Consistent marginals for the spin-(1, ½) XXZ chain with a field along z and a field along x

Each cell n ∈ ℤ has spins aₙ and bₙ of lengths 1 and ½ (ħ = 1), and

H = Σₙ [aˣₙbˣₙ + aʸₙbʸₙ + bˣₙaˣₙ₊₁ + bʸₙaʸₙ₊₁ + 1.5 (aᶻₙbᶻₙ + bᶻₙaᶻₙ₊₁) − 0.25 (aᶻₙ + bᶻₙ) − 0.75 (aˣₙ + bˣₙ)].

Bound the ground-state energy per cell, e, by requiring a cluster's density matrix to look translation invariant.

Gaps and percentages come from the printed, rounded numbers, unless stated otherwise.

On the consecutive sites a₁, b₁, a₂, b₂ (written a₁…b₂), sharing each term equally among its copies gives

K = (1/2) (aˣ₁bˣ₁ + aʸ₁bʸ₁ + aˣ₂bˣ₂ + aʸ₂bʸ₂) + bˣ₁aˣ₂ + bʸ₁aʸ₂ + (3/4) (aᶻ₁bᶻ₁ + aᶻ₂bᶻ₂) + (3/2) bᶻ₁aᶻ₂ − (1/8) (aᶻ₁ + aᶻ₂ + bᶻ₁ + bᶻ₂) − (3/8) (aˣ₁ + aˣ₂ + bˣ₁ + bˣ₂),

whose translates add up to H. The lowest of the 36 levels of K is −2.3105. So e ≥ −2.311 (bounds are verified and rounded outwards). Averaged over translations, the true state has the same reduced density matrix (marginal) on a₁b₁ and a₂b₂, and minimizing ⟨K⟩ under that condition raises the bound to −2.169. To see what matters, each row below requires one more operator to have the same mean on all its copies in the cluster. Each was picked for its gain and simplicity, from up to 13 tried at that step. Any last rows that gained almost nothing are left out.

operator | copies' means in the previous optimal density matrix | e ≥ | part of the full gain so far | lost if only this row is dropped (from unrounded values)
aˣₙ | 0.82, 0.28 | −2.223 | 62% | 39%
aᶻₙ | 0.77, 0.50 | −2.183 | 90% | 13%
(aᶻₙ)² | 0.830, 0.751 | −2.179 | 93% | 6%
aᶻₙbᶻₙ | −0.314, −0.344 | −2.175 | 96% | 3%
aᶻₙbˣₙ | −0.014, 0.053 | −2.172 | 98% | 2%

The multipliers of these conditions add terms that cancel between translates. Rounded, they give the certificate

K′ = 0.5 (aˣ₁bˣ₁ + aʸ₁bʸ₁) + 0.5 (aˣ₂bˣ₂ + aʸ₂bʸ₂) + bˣ₁aˣ₂ + bʸ₁aʸ₂ + 1.05 aᶻ₁bᶻ₁ + 0.45 aᶻ₂bᶻ₂ + 1.5 bᶻ₁aᶻ₂ + 0.1 aᶻ₁ − 0.35 aᶻ₂ − 0.125 bᶻ₁ − 0.125 bᶻ₂ + 0.05 aˣ₁ − 0.8 aˣ₂ − 0.375 bˣ₁ − 0.375 bˣ₂ + 0.2 (aᶻ₁)² − 0.2 (aᶻ₂)² − 0.1 aᶻ₁bˣ₁ + 0.1 aᶻ₂bˣ₂.

The lowest of the 36 levels of K′ is −2.1807. So e ≥ −2.181. The last row's −2.172 uses the multipliers before rounding, and the full −2.169 uses all the conditions, in separate certificates.

Matrix-product states of bond dimension χ give e ≤ −2.108 (χ = 2) and −2.114 (χ = 4 to 32). The best product state found has −1.779, so the correlation energy is about 0.335. The table's three lower bounds impose no condition, equal means for the terms of H, and equal marginals. The gap from the third to −2.114 is given relative to the correlation energy.

best cluster tried of each length | states | no condition | terms of H | marginals | gap | time
a₁b₁a₂ | 18 | −2.249 | −2.249 | −2.249 | 40% | 0.02 s
a₁…b₂ | 36 | −2.311 | −2.171 | −2.169 | 16% | 0.02 s
a₁…a₃ | 108 | −2.197 | −2.130 | −2.128 | 4.2% | 0.2 s
a₁…b₃ | 216 | −2.232 | −2.127 | −2.126 | 3.6% | 1 s

Hence −2.126 ≤ e ≤ −2.114. The lower bound comes from the marginals on a₁…b₃, by a separate certificate that is not printed. On a₁…b₃, operators outside H close 8% of the gap left at −2.127.

uncertified mean (a selection) | optimum on 4 spins | on 6 | trial state
aˣₙbˣₙ + aʸₙbʸₙ | −0.417 | −0.389 | −0.376
bˣₙaˣₙ₊₁ + bʸₙaʸₙ₊₁ | −0.417 | −0.389 | −0.376
aᶻₙbᶻₙ | −0.316 | −0.322 | −0.328
bᶻₙaᶻₙ₊₁ | −0.316 | −0.322 | −0.328
aᶻₙ | 0.443 | 0.565 | 0.645
bᶻₙ | −0.199 | −0.269 | −0.314
aˣₙ | 0.576 | 0.550 | 0.529
bˣₙ | −0.143 | −0.139 | −0.133

The optimum has entropy under 0.01 bits on a₁…b₂ but 1.02 on a₁b₁, a drop that no translation-invariant state can have. On a₁…b₃ the drop is 0.93 bits.

With coefficient g on O = aˣₙ + bˣₙ, equal marginals within a₁…a₃ and freshly optimized trial states with χ ≤ 16 give:

g | e ≥ | e ≤ | product state | gap | ⟨O⟩ at the optimum | in the trial state
−0.375 | −1.9981 | −1.9929 | −1.6650 | 1.6% | 0.253 | 0.237
−0.75 | −2.128 | −2.114 | −1.779 | 4.2% | 0.415 | 0.396
−1.125 | −2.297 | −2.278 | −1.956 | 5.9% | 0.481 | 0.469
−1.5 | −2.486 | −2.464 | −2.186 | 7.9% | 0.530 | 0.525
−2.25 | −2.967 | −2.946 | −2.798 | 14% | 0.761 | 0.779